Bounds on the charge dispersion of a superconducting island with Josephson energy −15 cos φ − 1.6 cos 4φ

A superconducting island has H = 4(n − g)² + V in units of its charging energy e²/2C, with V = −15 cos φ − 1.6 cos 4φ. The phase φ has period 2π, and n = −i d/dφ counts Cooper pairs, with no cut-off. The offset charge is g. V has a local minimum of −16.6 at φ = 0; a local minimum of 13.4 at φ = π; local maxima of 13.9 at φ ≈ ±2.71. Bound the charge dispersion, Δ, which is the ground energy at g = ½ minus that at g = 0.

Bounds, including derived ones, are rounded outwards (lower ones down, upper ones up). The relative width of Δ's interval comes from the printed numbers.

Gauging g away makes ψ periodic at g = 0 and antiperiodic at g = ½. Let E₀ be the lowest periodic level, and E₊ and E₋ the lowest even and odd antiperiodic ones, so that Δ = min(E₊, E₋) − E₀. In z = cos φ, V = −12.8z⁴ + 12.8z² − 15z − 1.6. Each of these states has the sign of a known function G, so μₜ = ∫zᵗ Gψ dφ are moments of a positive measure (Handy and Bessis). Write (H − E)Gh = GR, with primes for d/dz. Then ∫GRψ = 0 for h = zᵗ is their recursion, and their Hankel minors are nonnegative.
For E₀, with G = 1 and μ₀ = 1:
  R = (4z² − 4)h″ + 4zh′ + (−12.8z⁴ + 12.8z² − 15z − 1.6 − E)h
  −12.8μₜ₊₄ + 12.8μₜ₊₂ − 15μₜ₊₁ + [0.8(5t² − 2) − E]μₜ − 4t(t − 1)μₜ₋₂ = 0
  μ₄ = (−8 − 5E − 75μ₁ + 64μ₂)/64
  μ₅ = (12μ₁ − 5Eμ₁ − 75μ₂ + 64μ₃)/64
  μ₆ = (−48 − 5E − 75μ₁ + 136μ₂ − 5Eμ₂ − 75μ₃)/64
  μ₂μ₄ − μ₃² = (−8μ₂ − 5Eμ₂ − 75μ₁μ₂ + 64μ₂² − 64μ₃²)/64 ≥ 0
For E₊, with G = cos(φ/2) and μ₀ = 1:
  R = (4z² − 4)h″ + (8z − 4)h′ + (−12.8z⁴ + 12.8z² − 15z − 0.6 − E)h
  −12.8μₜ₊₄ + 12.8μₜ₊₂ − 15μₜ₊₁ + [0.2(20t² + 20t − 3) − E]μₜ − 4tμₜ₋₁ − 4t(t − 1)μₜ₋₂ = 0
  μ₄ = (−3 − 5E − 75μ₁ + 64μ₂)/64
  μ₅ = (−20 + 37μ₁ − 5Eμ₁ − 75μ₂ + 64μ₃)/64
  μ₆ = (−43 − 5E − 115μ₁ + 181μ₂ − 5Eμ₂ − 75μ₃)/64
  μ₂μ₄ − μ₃² = (−3μ₂ − 5Eμ₂ − 75μ₁μ₂ + 64μ₂² − 64μ₃²)/64 ≥ 0
For E₋, with G = sin(φ/2) and μ₀ = 1:
  R = (4z² − 4)h″ + (8z + 4)h′ + (−12.8z⁴ + 12.8z² − 15z − 0.6 − E)h
  −12.8μₜ₊₄ + 12.8μₜ₊₂ − 15μₜ₊₁ + [0.2(20t² + 20t − 3) − E]μₜ + 4tμₜ₋₁ − 4t(t − 1)μₜ₋₂ = 0
  μ₄ = (−3 − 5E − 75μ₁ + 64μ₂)/64
  μ₅ = (20 + 37μ₁ − 5Eμ₁ − 75μ₂ + 64μ₃)/64
  μ₆ = (−43 − 5E − 35μ₁ + 181μ₂ − 5Eμ₂ − 75μ₃)/64
  μ₂μ₄ − μ₃² = (−3μ₂ − 5Eμ₂ − 75μ₁μ₂ + 64μ₂² − 64μ₃²)/64 ≥ 0

An h with R > 0 contradicts this, and so excludes E. For G = 1 and E = −9,
  h = −z⁴ − z³ − z² − 3z − 1
  h′ = −4z³ − 3z² − 2z − 3
  h″ = −12z² − 6z − 2
  R = 12.8z⁸ + 12.8z⁷ + 40.6z⁵ − 56.4z⁴ − 66.8z³ + 56.8z² + 4.8z + 0.6
R is positive for −1 < z < 1, with minimum 0.50 at z ≈ −0.0396. Here h changes sign at z ≈ −0.368. Kept only where h < 0, so that hR < 0, the test function is a trial state of energy below E, so E₀ < −9.
For G = cos(φ/2) and E = −12,
  h = z² + 1
  h′ = 2z
  h″ = 2
  R = −12.8z⁶ − 15z³ + 48.2z² − 23z + 3.4
R is positive for −1 < z < 1, with minimum 0.40 at z ≈ 0.275. As h > 0 too, the local energy E + R/h exceeds E, and E₊ > −12 (Barta).
The table has the best bounds found as more moments are used, each with an exactly checked h. Diagonalization guides the search for E.

moments up to | E₀ | E₊ | E₋ | Δ | seconds
z⁴ | [−16.7, 13.9] | [−15.7, 15.0] | [−15.7, 15.0] | ≤ 31.7 | 0.08
z⁶ | [−12.2, −6.7] | [−11.7, −7.4] | [−3.8, 1.2] | ≤ 4.8 | 0.08
z⁸ | [−10.4, −9.2] | [−10.16, −9.49] | [−0.8, 1.0] | ≤ 0.91 | 0.09
z¹⁰ | [−9.927, −9.843] | [−9.905, −9.859] | [0.240, 0.310] | ≤ 0.068 | 0.1
z¹² | [−9.8895, −9.8818] | [−9.8856, −9.8819] | [0.277, 0.2881] | ≤ 0.0076 | 0.1
z¹⁶ | [−9.885663, −9.885644] | [−9.8838979, −9.8838904] | [0.283261, 0.283286] | [0.0017461, 0.0017726] | 0.2
z²⁰ | [−9.88565370, −9.88565367] | [−9.88389437, −9.88389435] | [0.28327446, 0.28327449] | [0.00175930, 0.00175935] | 0.3

The last interval for Δ has a width of 2.8×10⁻⁵ times its midpoint. At g = ½ the ground state is even about φ = 0 in this gauge, and the first excitation energy lies in [10.16716881, 10.16716886].

The same method gives Δ as the capacitance is scaled, with V and the unit of energy kept. The factor 3 was not tried, as diagonalization gives too small a Δ there.

factor | Δ
0.5 | [0.0516105, 0.0516171]
1 | [0.00175930, 0.00175935]
2 | [0.00001431818, 0.00001431871]